A donor in a square quantum well in a strong magnetic field

A unit charge sits at the origin, and the electron is kept to −0.125 < z < 0.375 by hard walls, with no image forces. In effective atomic units the nonrelativistic electron has H = ½(p + A)² − 500 − 1/r, with A = 500(−y, x, 0), so B = 1000, and the lowest Landau level is at 0. In the 3D continuum, enclose E, the lowest level with L_z = −3.

Bounds, including those on constants and percentages, are rounded outwards (lower ones down, upper ones up), as are the least and greatest depths. Gaps and percentages come from the printed numbers.

Binding is measured from the empty well's lowest level, 2π² ≈ 19.739209.

The Landau level n costs 1000n. Let Vₙ(z) be the attraction's element between levels 0 and n. A unit charge at the origin has V₀ = √500·[(15 − 18ζ² + 12ζ⁴ − 8ζ⁶)g + 30ζ − 16ζ³ + 8ζ⁵]/48, with ζ = √500·|z| and g = √π exp(ζ²) erfc ζ. That peaks at (5/16)√(500π) ≤ 12.39, where (Vₙ/V₀)² = 1/16, 9/640 and 5/1024 for n = 1, 2, 3, and falls as 1/|z| − 0.004/|z|³. On n ≥ 1, a computed matrix norm gives 1/r ≤ 0.43n√B, so the attraction and E use at most 0.43/√1000 + 19.740/1000 ≤ 0.034 of those levels' cost. Completing the square on them puts E between the lowest levels of the 1D wells V₀ and
  W = V₀ + Y/0.966,  Y = Σ Vₙχₙ over all n ≥ 1.
Freezing z gives χₙ = Vₙ/(1000n), and Schur's test allows the smoothed χₙ = (1000n + ½p_z²)⁻¹Vₙ, taken on the whole line. The table's Y is summed from unrounded Vₙ.
z | axial attraction | V₀ | V₁ | V₂ | frozen Y | smoothed Y
0 | ∞ | 12.4 | 3.10 | 1.5 | 0.011 | 0.0095
0.0225 | 44.4 | 11.8 | 2.70 | 1.2 | 0.0082 | 0.0074
0.045 | 22.2 | 10.6 | 1.97 | 0.71 | 0.0042 | 0.0042
0.09 | 11.1 | 8.05 | 0.913 | 0.21 | 8.6e-4 | 9.7e-4
0.18 | 5.56 | 4.99 | 0.234 | 0.024 | 5.5e-5 | 6.2e-5

The nodes of u″ = −q²u, q² = 2(depth + ε), count the levels below ε. Take ε = 12.01 with the frozen W's greatest depth in each step, and ε = 12.96 with V₀'s least. Start from u(−0.125) = 0, and carry q and u′/u unrounded.
z | greatest | q | final u′/u | least | q | final u′/u
−0.125 to −0.05 | 10.3 | 6.68 | 12.2 | 6.57 | 6.25 | 12.3
−0.05 to −0.03 | 11.5 | 6.86 | 9.03 | 10.2 | 6.81 | 9.14
−0.03 to 0.01 | 12.4 | 6.99 | 5.13 | 11.4 | 6.98 | 5.19
0.01 to 0.03 | 12.3 | 6.97 | 3.76 | 11.4 | 6.98 | 3.81
0.03 to 0.05 | 11.5 | 6.86 | 2.62 | 10.2 | 6.81 | 2.67
0.05 to 0.06 | 10.3 | 6.68 | 2.11 | 9.67 | 6.73 | 2.16
0.06 to 0.08 | 9.7 | 6.59 | 1.19 | 8.55 | 6.56 | 1.24
0.08 to 0.1 | 8.57 | 6.42 | 0.353 | 7.56 | 6.41 | 0.408
0.1 to 0.12 | 7.59 | 6.26 | −0.432 | 6.74 | 6.28 | −0.381
0.12 to 0.14 | 6.77 | 6.13 | −1.20 | 6.05 | 6.17 | −1.15
0.14 to 0.16 | 6.08 | 6.01 | −1.97 | 5.48 | 6.07 | −1.94
0.16 to 0.18 | 5.5 | 5.92 | −2.79 | 4.98 | 5.99 | −2.77
0.18 to 0.22 | 5 | 5.83 | −4.71 | 4.21 | 5.86 | −4.70
0.22 to 0.26 | 4.23 | 5.70 | −7.46 | 3.63 | 5.76 | −7.48
0.26 to 0.375 | 3.65 | 5.60 | −23900 | 2.59 | 5.58 | 6720 (after a node)
With 0 and 1 nodes, 12.01 ≤ E ≤ 12.96.

With fine steps, and χ₁ to χ_N smoothed and used in the trial f(z)(|0⟩ + Σχₙ|n⟩):
N | lower | upper | gap/binding | seconds
0 | 12.4266 | 12.4293 | 0.037% | 0.1
1 | 12.42680 | 12.42742 | 0.0085% | 0.1
3 | 12.42681 | 12.42725 | 0.0060% | 0.1
10 | 12.42681 | 12.42723 | 0.0057% | 0.1
Relative gaps use the electron's binding energy at the best upper bound, 7.311979. The adiabatic approximation, which keeps V₀ alone, has its level between 12.42892 and 12.42921. So the fine steps account for a gap of at most 0.0040%, and that approximation misses between 0.023% and 0.033% of the binding.

The adiabatic state has ⟨V₀⟩ ≈ 7.44, ⟨z⟩ ≈ 0.12 and √⟨z²⟩ ≈ 0.148 (uncertified), and rms distance from the axis √(8/1000) ≈ 0.0894.

Varying the lower wall's z at fixed width:
lower wall's z | lower | upper
0 | 15.49147 | 15.49180
−0.0625 | 14.10884 | 14.10924
−0.125 | 12.42681 | 12.42723
−0.1875 | 11.06477 | 11.06519
−0.25 | 10.55269 | 10.55312